Building the Kantorovich potential of three electrons on 10 sites of a Lieb lattice

A finite lattice model has three electrons, at most one per site. The sites are A (1,0), B (2,0), C (3,0), D (0,1), E (2,1), F (0,2), G (1,2), H (2,2), J (3,2), K (2,3):

    A B C
  D   E
  F G H J
      K

The Coulomb pair energy 120/r is rounded to w = 120, 85, 60, 54, 42, 40, 38, 33 at squared distances r² = 1, 2, 4, 5, 8, 9, 10, 13. The mean occupations are ρ = A 0.3, B 0.3, C 0.2, D 0.25, E 0.45, F 0.2, G 0.4, H 0.4, J 0.25, K 0.25. A plan is a mixture of configurations (lists of occupied sites) with these means, and V is the least mean repulsion of any plan. No quantum state with these occupations has less.

The pair energies are
    B   C  D   E   F   G   H   J   K
A 120  60 85  85  54  60  54  42  38
B     120 54 120  42  54  60  54  40
C         38  85  33  42  54  60  38
D             60 120  85  54  38  42
E                 54  85 120  85  60
F                    120  60  40  54
G                        120  60  85
H                            120 120
J                                 85

Given any potential u on the sites, call a configuration's repulsion minus its sum of u its net energy. If c is the lowest of the 120 net energies, averaging gives V ≥ c + Σ u_i ρ_i. Start from the Fermi–Amaldi potential, 2/3 of Σ_{j≠i} w_ij ρ_j, rounded: u = A 123, B 137, C 114, D 117, E 148, F 123, G 140, H 155, J 127, K 122. The lowest is BFH, with c = 162 − 137 − 123 − 155 = −253, so V ≥ −253 + 401.5 = 148.5.

If every lowest configuration has at most k electrons in a set S, but ρ(S) > k, raising u on S by δ gains δ(ρ(S) − k), until a fuller configuration ties. Each step scans many sets for an S with a large gain. It lists the configurations that are lowest, then one that ties with them soonest and its present net energy.
1. S = ADEG has ρ = 1.4 but gets none from BFH. BDH has 1 there, at 168 − 137 − 117 − 155 = −241, so δ = 12. Now u = (135, 137, 114, 129, 160, 123, 152, 155, 127, 122), c = −253, V ≥ 165.3.
2. S = EGH has ρ = 1.25 but gets 1 from BDH, BFH. AEG has 2 there, at 230 − 135 − 160 − 152 = −217, so δ = 36. Now u = (135, 137, 114, 129, 196, 123, 188, 191, 127, 122), c = −289, V ≥ 174.3.
3. S = ABCEHJK has ρ = 2.15 but gets 2 from AEG, BDH, BFH. ACH has 3 there, at 168 − 135 − 114 − 191 = −272, so δ = 17. Now u = (152, 154, 131, 129, 213, 123, 188, 208, 144, 139), c = −323, V ≥ 176.85.
4. S = BCEJK has ρ = 1.45 but gets 1 from ACH, AEG, BDH, BFH. AEK has 2 there, at 183 − 152 − 213 − 139 = −321, so δ = 2. Now u = (152, 156, 133, 129, 215, 123, 188, 208, 146, 141), c = −325, V ≥ 177.75.
5. S = EHJ has ρ = 1.1 but gets 1 from ACH, AEG, AEK, BDH, BFH. EGJ has 2 there, at 230 − 215 − 188 − 146 = −319, so δ = 6. Now u = (152, 156, 133, 129, 221, 123, 188, 214, 152, 141), c = −331, V ≥ 178.35.
6. S = GHK has ρ = 1.05 but gets 1 from ACH, AEG, AEK, BDH, BFH, EGJ. BGH has 2 there, at 234 − 156 − 188 − 214 = −324, so δ = 7. Now u = (152, 156, 133, 129, 221, 123, 195, 221, 152, 148), c = −338, V ≥ 178.7.
7. S = CDFGK has ρ = 1.3 but gets 1 from ACH, AEG, AEK, BDH, BFH, BGH, EGJ. CDH has 2 there, at 146 − 133 − 129 − 221 = −337, so δ = 1. Now u = (152, 156, 134, 130, 221, 124, 196, 221, 152, 149), c = −339, V ≥ 179.
8. S = ABCDFGJK has ρ = 2.15 but gets 2 from ACH, AEG, AEK, BDH, BFH, BGH, CDH, CEG, EGJ. AGJ has 3 there, at 162 − 152 − 196 − 152 = −338, so δ = 1. Now u = (153, 157, 135, 131, 221, 125, 197, 221, 153, 150), c = −341, V ≥ 179.15.
9. S = DFGK has ρ = 1.1 but gets at most 1 from ACH, AEG, AEK, AGJ, BDH, BFH, BGH, CDH, CEG, EGJ. DEK has 2 there, at 162 − 131 − 221 − 150 = −340, so δ = 1. Now u = (153, 157, 135, 132, 221, 126, 198, 221, 153, 151), c = −342, V ≥ 179.25.

The lowest configurations can now be mixed into ρ, and such a plan attains the bound:
probability | configuration | repulsion | sum of u
0.2 | BFH | 42 + 60 + 60 = 162 | 504
0.15 | AEK | 85 + 38 + 60 = 183 | 525
0.15 | AGJ | 60 + 42 + 60 = 162 | 504
0.1 | CDH | 38 + 54 + 54 = 146 | 488
0.1 | CEG | 85 + 42 + 85 = 212 | 554
0.1 | DEK | 60 + 42 + 60 = 162 | 504
0.1 | EGJ | 85 + 85 + 60 = 230 | 572
0.05 | BDH | 54 + 60 + 54 = 168 | 510
0.05 | BGH | 54 + 60 + 120 = 234 | 576
Hence V = 0.2·162 + 0.15·183 + 0.15·162 + 0.1·146 + 0.1·212 + 0.1·162 + 0.1·230 + 0.05·168 + 0.05·234 = 179.25, which is 121.91 below the mean field, Σ_{i<j} w_ij ρ_i ρ_j ≈ 301.16. Relative to that 121.91, the gap was 25% initially, 4.1% after step 2, 0.74% after step 5, 0.21% after step 7 and 0.082% after step 8.

Other starting points would have given:
trial potential | u, rounded | lowest | V ≥ | gap
zero | 0, 0, 0, 0, 0, 0, 0, 0, 0, 0 | CDK | 118 | 50%
the Hartree potential Σ_{j≠i} w_ij ρ_j | 184, 205, 171, 176, 223, 185, 210, 233, 190, 183 | BFH | 141.7 | 31%
the potential of ρ less the one unit of charge nearest the site (its own first) | 114, 121, 94, 105, 157, 98, 138, 161, 112, 105 | BDH | 160.65 | 15%